Weighted clusters for the mixed-spin (1, 1/2) Heisenberg model on the triangle-decorated CdSO₄ net, J = (0.3, 0.2, 0.2, 1)

Spins 1 (A sites) and 1/2 (B and C sites) sit on the infinite CdSO₄ net with an extra site joined to both ends of every bond. Its 3D cell has six sites (A1, A2, B1, B2, C1, C2), and A1(1,0,0) is A1 shifted by (1,0,0) cells. Each cell's twelve bonds form four symmetry classes:
class 1, J₁ = 0.3: A1–A1(1,0,0), A2–A2(0,1,0) (original bonds, making chains)
class 2, J₂ = 0.2: A1–B1, A1–B1(−1,0,0), A2–B2, A2–B2(0,1,0) (making chains)
class 3, J₃ = 0.2: A1–A2, A1–A2(0,0,−1) (original bonds, making chains)
class 4, J₄ = 1: A1–C1, A1–C2, A2–C1, A2–C2(0,0,1) (making chains)
H = Σ J Sᵢ·Sⱼ counts each bond once, with ħ = 1. Bound the ground-state energy per site, e.

Bounds are rounded outwards (lower ones down, upper ones up). Gaps and percentages come from the printed numbers.

Let c₁, c₂, c₃, c₄ be the means of ⟨S·S⟩ over each class. Then e = 0.1 c₁ + (2/15)c₂ + (1/15)c₃ + (2/3)c₄. Adding angular momenta shows 2c₄ ≥ −3/2 on a two-arm star (C1, A1, A2), 2c₁ + 2c₄ ≥ −4 on a four-arm star (A1, C1, C2, A1(1,0,0), A1(−1,0,0)), c₁ + 2c₂ ≥ −2 on a triangle (B1, A1, A1(1,0,0)) and c₃ + 2c₄ ≥ −2 on a triangle (C1, A1, A2). Multiplying by 0.25, 1/60, 1/15 and 1/15 and summing gives e ≥ −0.7084.

Any state bounds e from above. These repeat a unit along the given cell vectors, perhaps with commuting or disjoint gates on top, so that interval arithmetic can evaluate them on the infinite lattice.
optimized unit | repeated by | e ≤
twelve unentangled spins | (1,1,0) (1,−1,0) (0,0,1) | −0.3722
twelve spins with 24 commuting gates exp(−iθSᶻSᶻ), one a bond, in local axes | (1,1,0) (1,−1,0) (0,0,1) | −0.4990
two 12-site clusters | (2,0,0) (1,1,1) (0,2,0) | −0.4912
one 12-site cluster joined by one 4-site and two 3-site gates | (1,1,0) (1,−1,0) (0,0,1) | −0.5153

For Anderson's cluster bound, spread one cell's total couplings, 0.6 for c₁, 0.8 for c₂, 0.4 for c₃ and 4 for c₄, over the matching terms in a cluster, to make an operator W. Averaged over its symmetry copies, ⟨W⟩ = 6e in the ground state, so e ≥ λ/6 for its lowest eigenvalue λ. The weights can be tuned, and other terms added with weights that cancel over equivalent places, since neither changes that average. These are five of 26 clusters tried with tuned weights, each the best trade-off of bound and simplicity in its size range, except IV, picked as a weaker contrast:
I, a class-4 bond with five of its seven neighbours: A1, C1, A2, B1(−1,0,0), A1(−1,0,0), B1, C2
II, a class-4 bond with six of its seven neighbours: A1, C1, A2, C2, B1, B1(−1,0,0), A1(1,0,0), A1(−1,0,0)
III, C1 with its two neighbours and seven further sites: C1, A1, A2, C2, A2(0,0,−1), C2(0,0,1), B1, B1(−1,0,0), A1(1,0,0), A1(−1,0,0)
IV, a class-4 bond with six of its seven neighbours and two further sites: A1, C1, A2, C2, B1, B1(−1,0,0), A1(1,0,0), A1(−1,0,0), A2(0,1,0), A2(0,−1,0)
V, A1 with its eight neighbours and four further sites: A1, B1, B1(−1,0,0), A1(1,0,0), A1(−1,0,0), C1, C2, A2, A2(0,0,−1), B1(1,0,0), B1(−2,0,0), C1(0,0,−1), C2(0,0,1)

The table has certified lower bounds on e, with the number of free weights in brackets. The gap is from a row's best bound to the best trial state's energy, relative to that energy's magnitude, 0.5153.
cluster | sites | bonds by class | equal weights | tuned weights | added pair terms | added four-site terms | gap | seconds
I | 7 | 1+3+1+3 | −0.6484 | −0.5919 (4) | −0.5901 (9) | −0.5883 (42) | 14% | 0.3
II | 8 | 2+4+1+3 | −0.6226 | −0.5633 (3) | −0.5608 (5) | −0.5602 (25) | 8.7% | 0.5
III | 10 | 2+4+2+5 | −0.6254 | −0.5569 (6) | −0.5567 (15) | −0.5564 (111) | 8.0% | 27
IV | 10 | 4+4+1+3 | −0.6410 | −0.5613 (4) | −0.5553 (12) | −0.5534 (50) | 7.4% | 13
V | 13 | 2+6+2+6 | −0.6671 | −0.5564 (4) | −0.5560 (8) | not run | 7.9% | 16
On IV, tuned weights close 63% of the gap from −0.6410, added pair terms 4.8% and added four-site terms 1.5%.

Number the sites of III from 1 to 10. Each row's terms share its weight evenly.
for | terms | equal weight | mean in a ground state of that W | tuned weight
c₁ | 2–9, 2–10 | 0.6 | −1.257 | 0.6
c₂ | 2–7, 2–8 | 0.4 | 0.370 | 0.506
c₂ | 7–9, 8–10 | 0.4 | −0.986 | 0.294
c₃ | 2–3 | 0.2 | 0.494 | 0.128
c₃ | 2–5 | 0.2 | 0.445 | 0.272
c₄ | 1–2 | 0.8 | −0.497 | 1.128
c₄ | 1–3 | 0.8 | −0.846 | 0.72
c₄ | 2–4 | 0.8 | −0.489 | 1.277
c₄ | 3–6 | 0.8 | −1.000 | 0.037
c₄ | 4–5 | 0.8 | −0.843 | 0.838
Equal weights let c₄ be −1.000 on 3–6 but −0.489 on the equivalent 2–4. Tuning gives these two terms the weights 0.037 and 1.3, and both means become −0.727 in a mixture of the tuned W's lowest states. For total Sᶻ = 1/2, 3/2, 5/2, 7/2, 9/2, W's lowest levels are −3.3416, −3.3410, −3.3213, −3.2117, −2.9724, and no other sector goes below the least of them. With these rounded weights, interval Cholesky factorization proves W ≥ −3.3416, so e ≥ −0.5570. The table's −0.5569 comes from a separate certificate, with the weights tuned to seven decimals.

The best lower bound is the table's entry for IV with added four-site terms, whose certificate isn't printed. So −0.5534 ≤ e ≤ −0.5153, which is 0.1431 to 0.1812 below the unentangled state's −0.3722.
uncertified mean | optimum of cluster IV | best trial state | difference × coefficient in e
c₁ | −0.9923 | −0.8000 | 0.0192
c₂ | −0.2009 | −0.1463 | 0.0073
c₃ | 0.8734 | 0.7671 | −0.0071
c₄ | −0.7283 | −0.7005 | 0.0185
The last column adds up to 0.0379, which differs from cluster IV's gap of 0.0381 owing to rounding.

Retuning cluster III, without added terms, at other values of J₃ gives these bounds, beside its uncertified means:
J₃ | e ≥ | c₁ | c₂ | c₃ | c₄
−0.4 | −0.7415 | −1.08 | −0.16 | 0.95 | −0.73
−0.2 | −0.6785 | −1.08 | −0.16 | 0.94 | −0.73
0 | −0.6166 | −1.08 | −0.16 | 0.92 | −0.73
0.4 | −0.5302 | −1.01 | −0.17 | −0.06 | −0.60
0.6 | −0.5500 | −0.92 | −0.18 | −0.56 | −0.49
1 | −0.6687 | −0.79 | −0.17 | −1.12 | −0.29
Used as a trial state at another J₃, the original ground state has energy e + ((1/3)c₃)(J₃ − 0.2), which can't be below that row's bound. Since e ≤ −0.5153, J₃ = 0.4 gives c₃ ≥ (−0.5302 + 0.5153)/(1/15) ≥ −0.224.